Certifying the spin gap of a ring of 9 sites with bonds to first and second neighbours in the extended Hubbard model

The nine sites have one orbital each, and the 18 bonds are 1–2–…–9, 1–3, 1–8, 1–9, 2–4, 2–9, 3–5, 4–6, 5–7, 6–8 and 7–9. The Hamiltonian is H = −t Σ hᵢⱼ + U Σ nᵢ↑nᵢ↓ + V Σ (nᵢ − 1)(nⱼ − 1), where hᵢⱼ = Σσ (c†ᵢσ cⱼσ + h.c.) hops along a bond. Here t = −1, U = 6 and V = 1.5 on the bonds, so energies are in units of |t|.

For five electrons in this finite lattice model, E(S) is the lowest energy with total spin S. Which spin lies lowest, and by how much?

Bounds are rounded outwards (lower ones down, upper ones up). Gaps and ratios come from the rounded numbers.

The one-electron levels are −2 (twice), −1.532 (twice), −0.347 (twice), 1.879 (twice) and 4, so five free electrons leave an open shell, with one in the two orbitals at −1.532.

S | multiplets | free electrons | E(S) ≤ (numerical eigenvector)
1/2 | 1,890 | −9.53 | −4.305
3/2 | 1,008 | −9.06 | −4.143
5/2 | 126 | −7.41 | −3.551

The trial states suggest Δ = E(3/2) − E(1/2) ≈ 0.162, but a positive lower bound on Δ needs a lower bound on E(3/2) above −4.305. We minimize ⟨H⟩ over moments for which ⟨A†B⟩ is a positive semidefinite matrix, and verify the dual solution in interval arithmetic. The sector enters as ⟨A†Z⟩ = 0 for Z = Σnᵢ − 5 and the total Sᶻ − S and S⁺, which annihilate a multiplet's top state. Operators that lead to an impossible sector are set to annihilate the state. Moments are averaged over the 18 permutations of the sites that preserve H. Rung 0 draws A and B from 1, cᵢσ, nᵢ, nᵢ↑nᵢ↓, cᵢ↑cᵢ↓ and the spins Sᵢ, and each later rung adds a family, all together with adjoints, spin-rotated images and i ↔ j.

rung | added | moments | seconds | E(1/2) ≥ | E(3/2) ≥ | Δ ≥ | Δ ≤
0 | – | 43 and 43 | 0.06 | −7.533 | −7.065 | −2.760 | 3.390
1 | nᵢ↓cᵢ↑ on the 9 sites | 59 and 59 | 0.07 | −7.148 | −6.635 | −2.330 | 3.005
2 | c†c and cc on all 36 pairs (the D, Q and G conditions) | 367 and 367 | 2.9 | −4.829 | −4.410 | −0.105 | 0.686
3 | Sᶻᵢcⱼ↑ + S⁻ᵢcⱼ↓ on the 18 bonds | 468 and 468 | 4.0 | −4.829 | −4.410 | −0.105 | 0.686
4 | nᵢcⱼ↑ on the 18 bonds | 656 and 656 | 6.0 | −4.819 | −4.410 | −0.105 | 0.676
5 | c†ⱼ↓cᵢ↑cᵢ↓ on the 18 bonds | 930 and 930 | 11 | −4.815 | −4.410 | −0.105 | 0.672
6 | Sᶻᵢcₖ↑ + S⁻ᵢcₖ↓ on the 18 pairs i, k two bonds apart | 1285 and 1285 | 23 | −4.748 | −4.404 | −0.099 | 0.605

No rung proves Δ > 0: the last leaves 0.261 between the bounds on E(3/2), which is 1.6 times the expected gap. Here the sectors are small enough for verified Cholesky factorizations of H − E. With the numerical eigenvectors they give −4.3059 ≤ E(1/2) ≤ −4.3058 and −4.1440 ≤ E(3/2) ≤ −4.1439, so 0.1618 ≤ Δ ≤ 0.1620. They also give E(S) ≥ −3.5516 for every remaining spin, so the ground state is a doublet. The differences of each rung's two lower bounds, 0.513, 0.419, 0.419, 0.409, 0.405 and 0.344 from rung 1 on, are only estimates. At rung 6, a rotation-invariant mixture with only ⟨S²⟩ ≥ 15/4 has 580 moments and gives E(3/2) ≥ −4.679, a loss of 0.275. Keeping Sᶻ = 3/2 but dropping the condition on S⁺ gives −4.412, a loss of 0.008.

Some uncertified moments at rung 6, beside the symmetry-averaged trial states', are:

moment | S = 1/2, optimum | S = 1/2, trial | S = 3/2, optimum | S = 3/2, trial
⟨Sᶻ₁⟩ | 0.056 | 0.056 | 0.167 | 0.167
⟨h₁₂⟩ | −0.300 | −0.297 | −0.271 | −0.257
⟨h₁₃⟩ | −0.630 | −0.639 | −0.623 | −0.663
electrons per orbital at −2.000 | 1.436 | 1.514 | 1.293 | 1.348
electrons per orbital at −1.532 | 0.875 | 0.824 | 0.968 | 0.981
electrons per orbital at −0.347 | 0.150 | 0.106 | 0.185 | 0.121
electrons per orbital at 1.879 | 0.039 | 0.056 | 0.050 | 0.047
electrons per orbital at 4.000 | 0.002 | 0.003 | 0.006 | 0.005

For other values of V the first rungs give these lower bounds on Δ.

V | E(1/2) ≤ | E(3/2) ≤ | difference | rung 1 | rung 2 | rung 3 | rung 4 | rung 5 | rung 6
0 | −7.989 | −7.856 | 0.133 | −0.566 | 0.116 | 0.116 | 0.116 | 0.116 | 0.116
0.75 | −6.092 | −5.939 | 0.153 | −1.493 | 0.013 | 0.013 | 0.013 | 0.014 | 0.024
3 | −1.031 | −0.900 | 0.131 | −4.034 | −0.371 | −0.371 | −0.370 | −0.370 | −0.365
6 | −2.182 | 2.681 | 4.863 | −4.006 | 3.413 | 3.413 | 3.442 | 3.447 | 3.454